Choosing operators to bound an ionization energy: 5 electrons in 5 orbitals of CaSi⁻ at 3.85 Å

CaSi⁻, with its nuclei 3.85 Å apart along z. We keep 5 electrons in 5 localized ROHF/def2-SVP orbitals of the doublet, and freeze the other 30. Filled in the mean field: 1 = s(Si), 2 = px(Si). Half filled: 3 = py(Si). Empty: 4 = pz(Si), 5 = pz(Ca).

Let a_p and b_p remove an up and a down electron from orbital p, and E_pq = a_p†a_q + b_p†b_q. Then H = Σ h_pq E_pq + ½ Σ (pq|rs) (E_pq E_rs − δ_qr E_ps) is defined by these rounded integrals, with h_pq = h_qp and (pq|rs) = (qp|rs) = (rs|pq). Any others are set to zero. That can drop small repulsion integrals, apart from their mean field, which we add to h. With that and the rounding, this H is only a model of the active space. Energies are in millihartree.
h11 = −1597, h22 = −1197, h33 = −1228, h44 = −1290, h55 = −551, h14 = 25, h15 = 115, h45 = 46
(11|11) = 390, (11|22) = 330, (11|33) = 340, (11|44) = 370, (11|55) = 166, (22|22) = 314, (22|33) = 287, (22|44) = 306, (22|55) = 162, (33|33) = 331, (33|44) = 314, (33|55) = 159, (44|44) = 381, (44|55) = 168, (55|55) = 233
(12|12) = 68, (13|13) = 71, (14|14) = 82, (15|15) = 10, (23|23) = 17, (24|24) = 18, (25|25) = 6, (34|34) = 19, (35|35) = 4, (45|45) = 4
(11|14) = −5, (11|15) = −39, (11|45) = 5, (22|14) = −8, (22|15) = −26, (22|45) = 2, (33|14) = −6, (33|15) = −29, (33|45) = 3, (44|14) = −3, (44|15) = −33, (44|45) = 4, (55|14) = −30, (55|15) = 7, (55|45) = −2
(12|24) = −2, (12|25) = −3, (13|34) = −2, (13|35) = −5, (14|45) = −6, (15|45) = −3

Let E₁ be the lowest energy of this finite-basis H for 5 electrons with total spin 1/2 (sector 1), and E₂ that for 4 electrons with total spin 0 (sector 2), in the same orbitals. To bound E₂ − E₁ we need both energies from both sides. ⟨H⟩ is linear in the moments γ_pq = ⟨E_pq⟩ and Γ(pq|rs) = ⟨E_pq E_rs⟩ − δ_qr γ_ps, the spin-free one- and two-electron reduced density matrices (RDMs). As H is real, we can take the state to be real, with γ_pq = γ_qp and Γ(pq|rs) = Γ(rs|pq) = Γ(qp|sr). Minimizing ⟨H⟩ over all values of the moments that meet a chosen set of necessary conditions is a semidefinite program, and gives a lower bound (the variational 2-RDM method, or bootstrap).

Our operators are the excitations E_pq, the triplet excitations M_pq = √6 b_p†a_q, the singlet pairs S_pq = b_q a_p + b_p a_q, the triplet pairs T_pq = √6 a_q a_p, the hole pairs S† and T†, and c_p = √2 a_p and c†. The square roots only clear fractions. Averaging a state over all directions of its spin leaves γ and Γ unchanged, so we always do so, for trial states too. Then γ and Γ determine the averages of our operators' products. Normal ordering gives
⟨M_pq†M_rs⟩ = 3δ_pr γ_qs − Γ(qp|rs) − 2Γ(qs|rp)
⟨S_pq†S_rs⟩ = Γ(pr|qs) + Γ(ps|qr)
⟨T_pq†T_rs⟩ = Γ(pr|qs) − Γ(ps|qr)

The N-representability conditions that we impose are:
- Sum rules, two for the number of electrons and one for the total spin: in sector 1, Σ γ_pp = 5, Σ_r Γ(pq|rr) = 4γ_pq and Σ Γ(pq|qp) = −4, and in sector 2, Σ γ_pp = 4, Σ_r Γ(pq|rr) = 3γ_pq and Σ_r Γ(pr|rq) = 0.
- Box bounds: 0 ≤ γ_pp ≤ 2, 0 ≤ Γ(pp|qq) ≤ 4, and any other γ is within ±1 and Γ within ±2.
- ⟨A†A⟩ ≥ 0 for each single operator A above.
- The square O†O has ⟨O†O⟩ ≥ 0 for every real combination O of the operators in a chosen basis, so that their moment matrix ⟨A†B⟩ is positive semidefinite. It has a block for each type of operator, and the constant 1 counts as type E. Complete blocks give the P (S, T), Q (S†, T†) and G (E, M) conditions.

This H is small enough to diagonalize, so we do that first. To make a trial state for each sector, we take the main kets of its exact lowest state, and optimize and round their amplitudes. Each trial state, which we don't normalize, gives an upper bound. In its kets, pq creates the singlet pair a_p†b_q† + a_q†b_p†, pp creates a_p†b_p†, and a lone p creates a_p†.
ψ₁ = 50|11 24 3⟩ − 41|11 25 3⟩ − 26|11 34 2⟩ − 16|11 23 5⟩ + 4|25 44 3⟩ + 2|12 44 3⟩ − 2|12 55 3⟩ + 2|23 44 5⟩ + |14 35 2⟩ + |15 24 3⟩
Its energy is U₁ ≈ −3785.329. The orbitals hold 1.99, 1.00, 1.00, 0.78 and 0.23 electrons.

ψ₂ = 200|11 34⟩ − 49|11 35⟩ − 22|22 34⟩ + 7|13 44⟩ − 7|15 34⟩ + 5|22 35⟩ + 5|35 44⟩ − 4|13 55⟩
Its energy is U₂ ≈ −3745.939. The orbitals hold 1.97, 0.02, 1.00, 0.95 and 0.06 electrons. We also solve each sector with complete blocks beforehand, and use those bounds and the exact energies to decide when to stop.

Each sector's gap is its U minus its lower bound, a gain is a rise of that bound, and the window on E₂ − E₁ is the sum of the two gaps. We use one basis for both sectors. We start with these operators in the basis:
Complete blocks: S†, T†
The bounds are then −3927.8 and −3906.9.

At each step we look for single operators or groups of up to three that would rule out either sector's minimizer, and shortlist them by cheap estimates that use the trial states. We try each candidate by solving both sectors again, and keep the one that narrows the window most per operator. Those that we show or work through are picked afterwards: the winner, the best for each sector alone, and a sample that favours the better ones. We give each with the lowest eigenvalue that its block would have at each sector's minimizer. It can gain only where that is negative. Choices are made before rounding, and ties or very near ties are broken arbitrarily. Gains, losses and computed bounds follow from the rounded gaps, so a very small gain or loss shows as zero. Moments, matrix entries, weights and other diagnostics are each rounded from unrounded values, so they can disagree in the last digits, or show as zero when small. Numbers are computed in floating point unless they are called proved. Proved bounds are rounded outwards, and their differences come from the printed numbers. By the minimizer we mean the optimal moments, taken near their analytic centre if they aren't unique.

The dual solution is a certificate: it writes ⟨H⟩ as the bound plus nonnegative terms, such as weighted squares. A term's slack is its value in ψ, so the slacks add up to the gap and show where the bound, or ψ, falls short. In a tight certificate, an operator's square can therefore have a large weight only if the operator nearly annihilates ψ. A certificate's split into squares isn't unique, so squares that we quote in different places can come from different splits.

Step 1. The gaps are 142.5 and 161.0. We try 13 candidates, and show 6.
Sector 2. Terms with most slack, taking at most one from each block: the square of T24† − 0.9 T25† − 0.51 T12† with weight 10 has 65; the square of S15† + 0.33 S55† − 0.26 S45† + 0.25 S11† + … with weight 36 has 19.
The minimizer in sector 2 has Γ(25|25) = −1.66 (0.00 in ψ₂; coefficient 6 in ⟨H⟩, counting every term with this moment) and Γ(22|45) = 1.97 (−0.01 in ψ₂; coefficient 4 in ⟨H⟩). For A = M25, B = M52 and C = M42,
⟨A†A⟩ = 3γ55 − 2Γ(22|55) − Γ(25|52) = 0
⟨A†B⟩ = −3Γ(25|25) = 4.98, ⟨B†B⟩ = 3γ22 − 2Γ(22|55) − Γ(25|52) = 0.32
⟨A†C⟩ = −3Γ(24|25) = 3.24, ⟨B†C⟩ = −2Γ(22|45) − Γ(24|52) = −2.99, ⟨C†C⟩ = 3γ22 − 2Γ(22|44) − Γ(24|42) = 0.16
So O = A − B − 0.8C has ⟨O†O⟩ = −20, against 0.3 in ψ₂.
add | eigenvalue in sector 1 | in sector 2 | gain in sector 1 | in sector 2
1, E45 | −0.57 | −0.53 | 40.3 | 58.6
E11, E45 | −0.85 | −0.83 | 47.1 | 68.0
E24, E25 | −1.0 | −1.8 | 0.3 | 18.2
M25, M42, M52 | −0.21 | −7.4 | 0.3 | 6.3
M45, M54, M55 | −4.4 | −4.5 | 61.5 | 86.8
T14, T15 | −3.0 | −3.0 | 90.4 | 89.3
We keep T14 and T15. The operator T14 + 1.9 T15 takes an electron from the combination of orbitals φ4 + 1.9φ5 (where φ_p is orbital p), which holds only 0.005 electrons. So its square averages to only 0.025 in ψ₁, against 2.3 for T14 alone. The new certificate in sector 1 has T14 in the square of T15 + 0.66 T14, with weight 26.

Step 2. The gaps are 52.1 and 71.7. We try 9 candidates, and show 5.
The minimizer in sector 1 has Γ(15|54) = −1.04 (−0.02 in ψ₁; coefficient −6 in ⟨H⟩), Γ(14|55) = 0.57 (0.01 in ψ₁; coefficient −60 in ⟨H⟩), Γ(11|55) = 0.20, Γ(15|51) = −0.10, Γ(44|55) = 0.10 and Γ(45|54) = 0.10. For O = T45 − 0.9 T15,
⟨O†O⟩ = [Γ(44|55) − Γ(45|54)] + 0.81[Γ(11|55) − Γ(15|51)] − 1.8[Γ(14|55) − Γ(15|54)] = 0.00 + 0.24 − 2.90 = −2.66, against 0.49 in ψ₁.
add | eigenvalue 1 | eigenvalue 2 | gain 1 | gain 2
E14, E55 | −0.46 | −0.85 | 6.0 | 16.1
E44, E45 | −1.3 | −1.4 | 3.3 | 6.4
S15, S55 | −0.34 | −0.86 | 3.0 | 17.7
S44, S45, S55 | −3.2 | −3.4 | 5.5 | 7.9
T45 | −1.6 | −1.6 | 8.3 | 12.4
We keep T45, which takes a triplet pair from pz(Si) and pz(Ca). Since T45 takes an electron from the nearly empty pz(Ca), it nearly annihilates ψ₂, and its square averages to only 0.0052 there. The new certificate in sector 2 has T45 in the square of T45 − 0.15 T15 + 0.04 T14, with weight 54, and its cross terms with T45 supply −16 of the coefficient −60 of Γ(14|55) in ⟨H⟩.

Step 3. The gaps are 43.8 and 59.3. We try 19 candidates, and show 9.
Sector 1. Slack in each block or other part of the certificate, leaving out any that rounds to zero: box bounds 1.3, single operators 10.3, S† 25.2, T 2.7, T† 4.3.
Sector 1. The off-diagonal moments that lower the minimizer's energy most, relative to ψ₁, are Γ(12|12) = −0.51 (0.00 in ψ₁; coefficient 68 in ⟨H⟩), Γ(14|14) = −0.44 (−0.04 in ψ₁; coefficient 82 in ⟨H⟩) and Γ(15|44) = 0.41 (0.03 in ψ₁; coefficient −66 in ⟨H⟩).
The minimizer in sector 1 has Γ(15|55) = −0.29 (−0.01 in ψ₁; coefficient 14 in ⟨H⟩), Γ(11|55) = 0.50, Γ(15|51) = −0.18 and Γ(55|55) = 0. For O = S55 + 0.8 S15,
⟨O†O⟩ = 2Γ(55|55) + 0.64[Γ(11|55) + Γ(15|51)] + 3.2Γ(15|55) = 0.00 + 0.20 − 0.93 = −0.73, against 0.11 in ψ₁.
add | eigenvalue 1 | eigenvalue 2 | gain 1 | gain 2
E44, E45 | −0.92 | −1.9 | 1.6 | 16.9
E44, E54 | −0.20 | −1.6 | 0.1 | 10.1
M25, M42, M52 | −1.9 | −6.6 | 1.4 | 3.8
M25, M52 | −1.7 | −4.3 | 1.3 | 2.1
S11, S55 | −0.42 | −0.36 | 3.6 | 1.8
S15, S55 | −0.45 | −0.79 | 5.2 | 15.1
S44, S45 | −1.6 | −3.2 | 1.3 | 14.6
S44, S45, S55 | −2.9 | −3.8 | 4.4 | 15.4
S44, S55 | −2.0 | −3.0 | 2.4 | 2.2
We keep S15 and S55.

Step 4. The gaps are 38.6 and 44.2. We try 14 candidates, and show 8.
Sector 2. Slack by part: box bounds 0.7, single operators 2.3, S 0.1, S† 26.8, T 4.3, T† 10.0.
Sector 2. Terms with most slack: the square of S11† + 0.41 S22† + 0.36 S55† + 0.3 S33† + … with weight 15 has 12; the square of T13† + 0.32 T35† + 0.11 T34† with weight 15 has 5; the square of T45 + 0.38 T15 + 0.33 T14 with weight 21 has 4.3.
The minimizer in sector 2 has Γ(45|55) = 1.21 (0.00 in ψ₂; coefficient −4 in ⟨H⟩), Γ(44|55) = 0, Γ(45|54) = 0 and Γ(55|55) = 0. For O = S45 − S55,
⟨O†O⟩ = [Γ(44|55) + Γ(45|54)] + 2Γ(55|55) − 4Γ(45|55) = 0.00 + 0.00 − 4.84 = −4.84, against 0.01 in ψ₂.
add | eigenvalue 1 | eigenvalue 2 | gain 1 | gain 2
M24, M25, M52 | −3.0 | −6.0 | 1.3 | 5.2
M45, M55 | −0.35 | −3.6 | 0.2 | 10.1
S14 | −0.030 | −0.75 | 0.1 | 4.7
S22 | −1.7 | −2.2 | 2.6 | 3.1
S33 | −0.13 | −1.2 | 0.1 | 1.7
S44 | −0.69 | −3.9 | 0.6 | 7.0
S44, S45 | −1.8 | −4.0 | 4.7 | 20.1
S45 | −0.22 | −2.5 | 0.2 | 17.1
We keep S45, which takes a singlet pair from pz(Si) and pz(Ca). Since S45 takes an electron from the nearly empty pz(Ca), it nearly annihilates ψ₂, and its square averages to only 0.0017 there. The new certificate in sector 2 has S45 in the square of S15 − 0.68 S45 + 0.23 S55, with weight 18, and its cross terms with S45 supply −24 of the coefficient −60 of Γ(14|55) in ⟨H⟩.

Step 5. The gaps are 38.4 and 27.06. We try 12 candidates, and show 5.
Sector 2. Slack by part: box bounds 0.7, single operators 2.0, S 0.8, S† 15.4, T 1.7, T† 6.5.
Sector 2. Terms with most slack: the square of S11† + 0.37 S22† + 0.31 S44† + 0.29 S33† + … with weight 26 has 11; the square of T14† − 0.71 T15† + 0.2 T45† with weight 27 has 3.2.
The minimizer in sector 1 has Γ(15|15) = 0.35 (0.00 in ψ₁; coefficient 10 in ⟨H⟩), Γ(11|11) = 1.88 and Γ(55|55) = 0.006. For O = S55 − 0.2 S11,
⟨O†O⟩ = 2Γ(55|55) + 0.08Γ(11|11) − 0.8Γ(15|15) = 0.012 + 0.150 − 0.280 = −0.118, against 0.16 in ψ₁.
add | eigenvalue 1 | eigenvalue 2 | gain 1 | gain 2
E25, E52 | −0.48 | −1.7 | 0.5 | 4.31
S11 | −0.13 | −0.084 | 1.6 | 1.47
S14 | −0.15 | −0.14 | 0.3 | 3.08
S22 | −2.1 | −3.7 | 2.4 | 4.85
S44 | −2.0 | −1.2 | 4.5 | 2.98
We keep S44, which takes a singlet pair from pz(Si).

Step 6. The gaps are 33.9 and 24.08. We try 11 candidates, and show 10.
The minimizer in sector 2 has Γ(25|25) = −1.82 (0.00 in ψ₂; coefficient 6 in ⟨H⟩) and Γ(22|45) = 1.58 (−0.01 in ψ₂; coefficient 4 in ⟨H⟩). For A = M25, B = M52 and C = M24,
⟨A†A⟩ = 3γ55 − 2Γ(22|55) − Γ(25|52) = 0.33
⟨A†B⟩ = −3Γ(25|25) = 5.45, ⟨B†B⟩ = 3γ22 − 2Γ(22|55) − Γ(25|52) = 0.20
⟨A†C⟩ = 3γ45 − 2Γ(22|45) − Γ(24|52) = −3.60, ⟨B†C⟩ = −3Γ(24|25) = 1.21, ⟨C†C⟩ = 3γ44 − 2Γ(22|44) − Γ(24|42) = 3.07
So O = A − 0.9B + 0.5C has ⟨O†O⟩ = −13, against 0.3 in ψ₂.
add | eigenvalue 1 | eigenvalue 2 | gain 1 | gain 2
E25, E52 | −0.55 | −1.7 | 0.4 | 4.28
M24, M25, M52 | −3.4 | −6.4 | 1.3 | 6.26
M25, M42, M52 | −2.6 | −6.3 | 0.7 | 5.79
M25, M52 | −1.7 | −5.2 | 0.4 | 4.28
M44, M45 | −0.48 | −0.32 | 3.7 | 3.31
M54, M55 | −0.49 | −0.042 | 2.8 | 0.37
S11 | −0.031 | −0.022 | 0.5 | 0.28
S14 | −0.24 | −0.11 | 2.9 | 1.73
S22 | −2.2 | −3.7 | 1.9 | 4.65
S33 | −0.63 | −1.6 | 0.1 | 0.71
We keep S22, which takes a singlet pair from px(Si). The new certificate in sector 2 has S22 in the square of S55 + 0.87 S22 + 0.43 S15 + 0.07 S44 + …, with weight 0.78, and its cross terms with S22 supply 2.7 of the coefficient 6 of Γ(25|25) in ⟨H⟩.

Step 7. The gaps are 32.0 and 19.43. We try 11 candidates, and show 5.
Sector 1. Terms with most slack: the square of M45 with weight 10 has 7; the square of S15† − 0.37 S45† + 0.36 S55† − 0.2 S11† + … with weight 24 has 6; the square of T15 + 0.72 T14 + … with weight 22 has 2.0.
The minimizer in sector 1 has Γ(11|45) = −1.294 (−0.83 in ψ₁; coefficient 10 in ⟨H⟩), Γ(14|54) = 0.116 (0.01 in ψ₁; coefficient −12 in ⟨H⟩), Γ(11|44) = 1.77, Γ(11|55) = 0.97, Γ(14|41) = −0.90, Γ(14|44) = 0.065, Γ(14|51) = 0.637, Γ(15|51) = −0.43 and Γ(44|44) = 0.24. For O = S15 + 0.8 S14 − 0.6 S44,
⟨O†O⟩ = [Γ(11|55) + Γ(15|51)] + 0.64[Γ(11|44) + Γ(14|41)] + 0.72Γ(44|44) + 1.6[Γ(11|45) + Γ(14|51)] − 2.4Γ(14|54) − 1.92Γ(14|44) = 0.540 + 0.557 + 0.173 − 1.051 − 0.278 − 0.125 = −0.184, against 0.075 in ψ₁.
add | eigenvalue 1 | eigenvalue 2 | gain 1 | gain 2
E22, E33, E45 | −0.45 | −2.3 | 0.1 | 3.27
M54, M55 | −0.53 | −0.041 | 3.2 | 0.48
S14 | −0.26 | −0.11 | 3.0 | 1.92
S33 | −1.4 | −2.2 | 1.1 | 2.02
T34, T35 | −0.36 | −2.5 | 0.1 | 2.56
We keep S14, which takes a singlet pair from s(Si) and pz(Si). The operator S14 + 1.9 S15 takes an electron from the combination of orbitals φ4 + 1.9φ5, which holds only 0.005 electrons. So its square averages to only 0.0054 in ψ₁, against 0.78 for S14 alone. The new certificate in sector 1 has S14 in the square of S15 + 0.75 S14 − 0.45 S45 − 0.43 S44 + …, with weight 11, and its cross terms with S14 supply −7.6 of the coefficient −12 of Γ(14|45) in ⟨H⟩.

Step 8. The gaps are 29.01 and 17.51. We try 10 candidates, and show 5.
Sector 1. Off the diagonal, the energy is lowered most by Γ(24|42) = −0.84 (0.60 in ψ₁; coefficient 18 in ⟨H⟩), γ45 = −0.68 (−0.41 in ψ₁; coefficient 92 in ⟨H⟩), Γ(14|41) = −0.93 (−0.77 in ψ₁; coefficient 82 in ⟨H⟩) and Γ(15|44) = 0.22 (0.03 in ψ₁; coefficient −66 in ⟨H⟩).
The minimizer in sector 2 has Γ(23|23) = −0.82 (0.00 in ψ₂; coefficient 17 in ⟨H⟩), Γ(22|22) = 0.00 and Γ(33|33) = 0.18. For O = S22 + 0.9 S33,
⟨O†O⟩ = 2Γ(22|22) + 1.62Γ(33|33) + 3.6Γ(23|23) = 0.00 + 0.29 − 2.95 = −2.66, against 0.05 in ψ₂.
add | eigenvalue 1 | eigenvalue 2 | gain 1 | gain 2
E24, E25 | −0.56 | −0.53 | 0.59 | 1.35
E33, E45 | 0.030 | −1.5 | 0.00 | 2.81
M42, M52 | 1.5 | −2.6 | 0.00 | 1.63
M54, M55 | −0.59 | −0.040 | 4.60 | 0.42
S33 | −1.4 | −2.0 | 1.95 | 3.27
We keep S33, which takes a singlet pair from py(Si). The new certificate in sector 2 has S33 in the square of S15 − 0.6 S22 − 0.51 S33 − 0.38 S44 + …, with weight 3.5, and its cross terms with S33 supply 4.2 of the coefficient 17 of Γ(23|23) in ⟨H⟩.

Step 9. The gaps are 27.06 and 14.24. We try 8 candidates, and show 5.
Sector 2. Slack by part: box bounds 1.6, single operators 2.1, S 0.8, S† 4.3, T 0.3, T† 5.1.
Sector 2. Terms with most slack: the square of T14† − 0.54 T15† + 0.22 T45† with weight 23 has 3.2; the square of S11† + 0.21 S44† + 0.19 S33† + 0.18 S22† + … with weight 92 has 2.4; 0.72(2 + Γ(33|45)) has 1.3.
The minimizer in sector 2 has Γ(22|22) = 0.004 (0.024 in ψ₂), Γ(12|12) = −0.29 (−0.22 in ψ₂; coefficient 68 in ⟨H⟩) and Γ(11|11) = 1.93. For O = S22 + 0.1 S11,
⟨O†O⟩ = 2Γ(22|22) + 0.02Γ(11|11) + 0.4Γ(12|12) = 0.008 + 0.039 − 0.116 = −0.069, against 0.0004 in ψ₂.
add | eigenvalue 1 | eigenvalue 2 | gain 1 | gain 2
M15, M44, M45 | −0.61 | −0.18 | 4.46 | 2.63
M42, M52 | 1.5 | −2.5 | 0.00 | 1.48
M54, M55 | −0.56 | −0.059 | 3.96 | 0.62
S11 | −0.039 | −0.13 | 0.33 | 2.22
T34, T35 | −0.81 | −2.4 | 0.53 | 2.35
We keep S11, which takes a singlet pair from s(Si).

Step 10. The gaps are 26.73 and 12.02. We try 18 candidates, and show 9.
The minimizer in sector 1 has Γ(44|55) = 0.53 (0.01 in ψ₁), γ45 = −0.61 (−0.41 in ψ₁; coefficient 92 in ⟨H⟩), Γ(45|54) = 0.47 (0.00 in ψ₁; coefficient 4 in ⟨H⟩), γ44 = 0.83, γ55 = 0.51, Γ(45|55) = −0.02 and Γ(55|55) = 0.01. For O = M54 + 0.9 M55,
⟨O†O⟩ = [3γ44 − 2Γ(44|55) − Γ(45|54)] + 0.81[3γ55 − 3Γ(55|55)] + 1.8[3γ45 − 3Γ(45|55)] = 0.96 + 1.22 − 3.19 = −1.01, against 0.65 in ψ₁.
add | eigenvalue 1 | eigenvalue 2 | gain 1 | gain 2
E14, E55 | −0.076 | −0.024 | 1.09 | 0.53
E22, E33, E45 | −0.71 | −2.3 | 0.43 | 2.62
E33, E45 | −0.12 | −1.5 | 0.08 | 2.44
M15, M45 | −0.40 | −0.10 | 1.64 | 1.22
M24, M25 | −0.33 | −2.5 | 0.16 | 1.59
M44, M45 | −0.45 | −0.17 | 2.80 | 1.92
M54, M55 | −0.57 | −0.075 | 4.29 | 0.62
S34, S35 | −0.71 | −1.0 | 0.27 | 1.35
T24, T25 | −0.22 | −2.3 | 0.33 | 2.21
We keep M54 and M55. The operator M54 + 1.9 M55 takes an electron from the combination of orbitals φ4 + 1.9φ5, which holds only 0.005 electrons. So its square averages to only 0.049 in ψ₁, against 2.3 for M54 alone. The new certificate in sector 1 has M54 in the square of M55 + 0.86 M54, with weight 12, and its cross terms with M54 supply 59 of the coefficient 92 of γ45 in ⟨H⟩.

Step 11. The gaps are 22.44 and 11.40. We try 16 candidates, and show 7.
The minimizer in sector 1 has Γ(11|55) = 0.72 (0.45 in ψ₁) and Γ(14|51) = 0.55 (0.41 in ψ₁; coefficient 0 in ⟨H⟩). For A = M11, B = M55 and C = M54,
⟨A†A⟩ = 3γ11 − 3Γ(11|11) = 0
⟨A†B⟩ = −Γ(11|55) − 2Γ(15|51) = −0.17, ⟨B†B⟩ = 3γ55 − 3Γ(55|55) = 1.07
⟨A†C⟩ = −Γ(11|45) − 2Γ(14|51) = −0.06, ⟨B†C⟩ = 3γ45 − 3Γ(45|55) = −1.25, ⟨C†C⟩ = 3γ44 − 2Γ(44|55) − Γ(45|54) = 1.46
So O = A + 0.8B + 0.6C has ⟨O†O⟩ = −0.33, against 0.088 in ψ₁.
add | eigenvalue 1 | eigenvalue 2 | gain 1 | gain 2
E14, E55 | −0.14 | −0.029 | 2.53 | 0.55
M11 | −0.17 | −0.040 | 3.69 | 2.61
M14 | −0.33 | −0.053 | 4.16 | 0.60
M15, M45 | −0.62 | −0.12 | 4.78 | 1.81
M44 | −0.16 | −0.011 | 1.37 | 0.18
M51 | −0.0036 | −0.032 | 0.04 | 0.68
T24, T25 | −0.39 | −2.2 | 0.65 | 2.09
We keep M11, which flips the spin in s(Si).

Step 12. The gaps are 18.75 and 8.79. We try 15 candidates, and show 9.
Sector 1. Slack by part: box bounds 0.9, single operators 6.5, M 2.4, S 0.4, S† 4.4, T 0.3, T† 3.9.
Sector 1. Terms with most slack: the square of T14† − 0.63 T15† + 0.26 T45† with weight 13 has 2.5; the square of M11 + 0.73 M55 + 0.57 M54 with weight 25 has 2.3; the square of T35 with weight 12 has 2.0.
Sector 2. Slack by part: box bounds 0.3, single operators 0.8, M 0.9, S 0.5, S† 2.1, T 0.7, T† 3.5.
The minimizer in sector 1 has Γ(44|55) = 0.40 (0.01 in ψ₁), γ45 = −0.54 (−0.41 in ψ₁; coefficient 92 in ⟨H⟩), Γ(45|54) = 0.25 (0.00 in ψ₁; coefficient 4 in ⟨H⟩), γ44 = 0.96, γ55 = 0.38, Γ(44|44) = 0.23 and Γ(44|45) = −0.17. For O = M45 + 0.4 M44,
⟨O†O⟩ = [3γ55 − 2Γ(44|55) − Γ(45|54)] + 0.16[3γ44 − 3Γ(44|44)] + 0.8[3γ45 − 3Γ(44|45)] = 0.09 + 0.35 − 0.89 = −0.45, against 0.050 in ψ₁.
add | eigenvalue 1 | eigenvalue 2 | gain 1 | gain 2
E33, E45 | −0.39 | −1.4 | 0.58 | 1.86
E33, E45, E54 | −0.73 | −2.0 | 0.80 | 1.90
M33 | −0.10 | −0.039 | 0.20 | 0.32
M42, M52 | 0 | −2.5 | 0.00 | 1.10
M44 | −0.086 | −0.0029 | 0.65 | 0.19
M44, M45 | −0.41 | −0.12 | 1.95 | 0.92
M45 | −0.074 | −0.026 | 0.56 | 0.14
M51 | −0.00054 | −0.028 | 0.01 | 0.50
T34, T35 | −0.91 | −2.4 | 0.78 | 2.04
We keep M44 and M45. The operator M44 + 1.9 M45 takes an electron from the combination of orbitals φ4 + 1.9φ5, which holds only 0.005 electrons. So its square averages to only 0.033 in ψ₁, against 2.3 for M44 alone. The new certificate in sector 1 has M44 in the square of M45 + 0.53 M44 − 0.1 M54 − 0.06 M11 + …, with weight 11, and its cross terms with M44 supply 36 of the coefficient 92 of γ45 in ⟨H⟩.

Step 13. The gaps are 16.80 and 7.87. We try 13 candidates, and show 8.
The minimizer in sector 1 has Γ(23|32) = 0.37 (−0.94 in ψ₁; coefficient 17 in ⟨H⟩) and Γ(34|53) = 0.65 (−0.09 in ψ₁; coefficient 0 in ⟨H⟩). For A = M55, B = M33, C = M54 and D = M22,
⟨A†A⟩ = 3γ55 − 3Γ(55|55) = 1.18
⟨A†B⟩ = −Γ(33|55) − 2Γ(35|53) = −1.23, ⟨B†B⟩ = 3γ33 − 3Γ(33|33) = 2.85
⟨A†C⟩ = 3γ45 − 3Γ(45|55) = −1.62, ⟨B†C⟩ = −Γ(33|45) − 2Γ(34|53) = −0.17, ⟨C†C⟩ = 3γ44 − 2Γ(44|55) − Γ(45|54) = 2.21
⟨A†D⟩ = −Γ(22|55) − 2Γ(25|52) = −0.37, ⟨B†D⟩ = −Γ(22|33) − 2Γ(23|32) = −1.45, ⟨C†D⟩ = −Γ(22|45) − 2Γ(24|52) = 0.22, ⟨D†D⟩ = 3γ22 − 3Γ(22|22) = 1.83
So O = A + 0.6B + 0.6C + 0.4D has ⟨O†O⟩ = −1.1, against 2.1 in ψ₁.
add | eigenvalue 1 | eigenvalue 2 | gain 1 | gain 2
E14, E55 | −0.054 | −0.010 | 0.91 | 0.18
E22, E45 | 0.30 | −1.5 | 0.00 | 1.89
E33, E45, E54 | −0.64 | −2.1 | 0.59 | 1.92
M15 | −0.041 | −0.031 | 0.17 | 0.66
M22, M33 | −0.73 | −0.79 | 5.16 | 0.18
M33 | −0.41 | −0.58 | 3.79 | 0.18
M41 | −0.013 | −0.042 | 0.14 | 1.39
T34, T35 | −1.1 | −2.3 | 0.61 | 1.93
We keep M33, which flips the spin in py(Si). The new certificate in sector 1 has M33 in the square of M55 − 0.67 M45 + 0.65 M54 + 0.18 M33 + …, with weight 12.

Step 14. The gaps are 13.01 and 7.69. We try 12 candidates, and show 8.
Sector 2. Terms with most slack: the square of T14† − 0.54 T15† + 0.2 T45† with weight 15 has 1.6; the square of M11 + 0.5 M55 + 0.14 M54 − 0.05 M45 + … with weight 83 has 0.6; the square of S11† + 0.15 S44† + 0.15 S33† + 0.14 S22† + … with weight 109 has 0.6.
The minimizer in sector 2 has Γ(33|45) = −1.70 (−0.23 in ψ₂; coefficient 6 in ⟨H⟩), Γ(34|53) = 0.59 (−0.23 in ψ₂; coefficient 0 in ⟨H⟩), Γ(33|44) = 0.70, Γ(33|55) = 0.05, Γ(34|43) = 0.68 and Γ(35|53) = 0.05. For O = T34 + T35,
⟨O†O⟩ = [Γ(33|44) − Γ(34|43)] + [Γ(33|55) − Γ(35|53)] + 2[Γ(33|45) − Γ(34|53)] = 0.02 + 0.00 − 4.58 = −4.56, against 0.02 in ψ₂.
add | eigenvalue 1 | eigenvalue 2 | gain 1 | gain 2
E14, E55 | −0.087 | −0.0094 | 1.54 | 0.17
E22, E33, E45 | −1.1 | −2.0 | 1.05 | 2.25
E24, E25 | −0.40 | −0.57 | 0.18 | 2.27
M15 | −0.089 | −0.044 | 0.28 | 0.63
M22 | −0.15 | 0 | 1.37 | 0.00
M41 | −0.010 | −0.045 | 0.18 | 1.45
M51 | −0.0010 | −0.026 | 0.01 | 0.50
T34, T35 | −1.2 | −2.3 | 1.27 | 2.36
We keep T34 and T35. The new certificate in sector 2 has T34 in the square of T35 + 0.018 T34, with weight 41, and its cross terms with T34 supply 1.5 of the coefficient 6 of Γ(33|45) in ⟨H⟩.

Step 15. The gaps are 11.74 and 5.33. We try 14 candidates, and show 10.
The minimizer in sector 2 has Γ(15|44) = 0.06 (−0.06 in ψ₂; coefficient −66 in ⟨H⟩) and Γ(44|55) = 0.020 (0.003 in ψ₂). For A = M45, B = M44 and C = M41,
⟨A†A⟩ = 3γ55 − 2Γ(44|55) − Γ(45|54) = 0.167
⟨A†B⟩ = 3γ45 − 3Γ(44|45) = −0.671, ⟨B†B⟩ = 3γ44 − 3Γ(44|44) = 2.71
⟨A†C⟩ = 3γ15 − Γ(14|45) − 2Γ(15|44) = −0.31, ⟨B†C⟩ = 3γ14 − 3Γ(14|44) = −0.04, ⟨C†C⟩ = 3γ11 − 2Γ(11|44) − Γ(14|41) = 3.02
So O = A + 0.2B + 0.1C has ⟨O†O⟩ = −0.026, against 0.019 in ψ₂.
add | eigenvalue 1 | eigenvalue 2 | gain 1 | gain 2
E14, E33, E55 | −0.12 | −0.017 | 1.69 | 0.24
E14, E55 | −0.075 | −0.0081 | 1.05 | 0.12
E15, E22 | 0.017 | −0.15 | 0.00 | 0.16
M12, M21, M52 | 0 | −0.20 | 0.00 | 0.46
M14 | −0.11 | −0.015 | 0.56 | 0.13
M22 | −0.27 | 0 | 1.09 | 0.00
M41 | −0.0081 | −0.059 | 0.17 | 1.92
M51 | −0.0027 | −0.013 | 0.04 | 0.18
T12, T25 | −0.012 | −0.30 | 0.09 | 0.13
T13 | −0.036 | −0.0089 | 0.12 | 0.03
We keep M41, which moves an electron from s(Si) to pz(Si) and flips its spin.

Step 16. The gaps are 11.57 and 3.41. We try 13 candidates, and show 7.
The minimizer in sector 1 has Γ(24|52) = 0.48 (−0.30 in ψ₁; coefficient 0 in ⟨H⟩). For A = M55, B = M54 and C = M22,
⟨A†A⟩ = 3γ55 − 3Γ(55|55) = 1.01
⟨A†B⟩ = 3γ45 − 3Γ(45|55) = −1.34, ⟨B†B⟩ = 3γ44 − 2Γ(44|55) − Γ(45|54) = 1.85
⟨A†C⟩ = −Γ(22|55) − 2Γ(25|52) = −0.80, ⟨B†C⟩ = −Γ(22|45) − 2Γ(24|52) = −0.52, ⟨C†C⟩ = 3γ22 − 3Γ(22|22) = 2.94
So O = A + 0.7B + 0.4C has ⟨O†O⟩ = −0.42, against 0.70 in ψ₁.
add | eigenvalue 1 | eigenvalue 2 | gain 1 | gain 2
1, E15 | 0.021 | −0.0087 | 0.00 | 0.24
E11, E15 | 0.021 | −0.0091 | 0.00 | 0.25
E14, E41, E55 | −0.10 | −0.0071 | 1.37 | 0.01
M14 | −0.13 | −0.048 | 0.73 | 0.10
M15 | −0.078 | −0.063 | 0.24 | 0.30
M22 | −0.30 | 0 | 1.16 | 0.00
M51 | −0.0039 | −0.021 | 0.06 | 0.63
We keep M22, which flips the spin in px(Si). The new certificate in sector 1 has M22 in the square of M55 + 0.67 M11 − 0.66 M45 + 0.06 M22 + …, with weight 18.

Step 17. The gaps are 10.41 and 3.41. We try 12 candidates, and show 7.
Sector 2. Slack by part: box bounds 0.01, single operators 0.07, M 1.00, S 0.30, S† 0.97, T 0.61, T† 0.45.
The minimizer in sector 1 has Γ(14|55) = 0.229 (0.01 in ψ₁; coefficient −60 in ⟨H⟩), Γ(11|55) = 0.62 (0.45 in ψ₁), Γ(44|55) = 0.25 (0.01 in ψ₁), γ55 = 0.326, Γ(15|51) = −0.30, Γ(15|54) = −0.15 and Γ(45|54) = 0.09. For O = M15 + 0.6 M45,
⟨O†O⟩ = [3γ55 − 2Γ(11|55) − Γ(15|51)] + 0.36[3γ55 − 2Γ(44|55) − Γ(45|54)] − 1.2[2Γ(14|55) + Γ(15|54)] = 0.038 + 0.140 − 0.370 = −0.192, against 0.24 in ψ₁.
add | eigenvalue 1 | eigenvalue 2 | gain 1 | gain 2
1, E15 | 0.020 | −0.0087 | 0.00 | 0.24
E14, E55 | −0.10 | −0.0066 | 1.87 | 0.01
E15, E22 | 0.018 | −0.20 | 0.00 | 0.18
M14 | −0.24 | −0.10 | 1.09 | 0.10
M15 | −0.20 | −0.10 | 0.96 | 0.30
M51 | −0.0090 | −0.021 | 0.14 | 0.63
T12, T25 | −0.010 | −0.38 | 0.06 | 0.15
We keep M15, which moves an electron from pz(Ca) to s(Si) and flips its spin.

With 22 operators added, the gaps are 9.45 and 3.11. We stop here to keep the program small. Complete blocks would leave 4.50 and 0.581.

The sum-of-squares certificate for the conditions that we chose, rounded to rational numbers and verified in exact arithmetic, proves E₁ ≥ −3794.78. These are some of its main squares:
weight | operator | slack
80 | S11† + 0.25 S44† + 0.22 S33† + 0.21 S22† + … | 1.1
20 | M55 + 0.62 M54 − 0.41 M45 + 0.38 M15 + … | 2.4
13 | M15 + 0.64 M45 + 0.22 M44 − 0.06 M41 + … | 0.5
10 | S15 + 0.61 S14 − 0.54 S45 − 0.4 S44 + … | 0.2
The operator M55 + 0.5 M54 takes an electron from the combination of orbitals φ5 + 0.5φ4, which holds only 0.006 electrons. So its square averages to only 0.016 in ψ₁, against 0.67 for M55 alone.

The sum-of-squares certificate for the conditions that we chose, rounded to rational numbers and verified in exact arithmetic, proves E₂ ≥ −3749.06. These are some of its main squares:
weight | operator | slack
137 | S11† + 0.14 S44† + 0.13 S33† + 0.12 S22† + … | 0.12
53 | M45 + 0.25 M44 − 0.14 M55 + 0.08 M41 + … | 0.47
49 | S15 + 0.26 S14 + 0.05 S11 − 0.03 S33 + … | 0.05
0.37 | M33 + M44 + 0.99 M55 + … | 0.004

With the trial states, we have proved −3794.78 ≤ E₁ ≤ −3785.32 and −3749.06 ≤ E₂ ≤ −3745.93, and so 36.26 ≤ E₂ − E₁ ≤ 48.85. In particular, sector 1 is the lower. This holds for this rounded H, and is not a bound for the real molecule. Our earlier diagonalization gave E₂ − E₁ ≈ 39.78.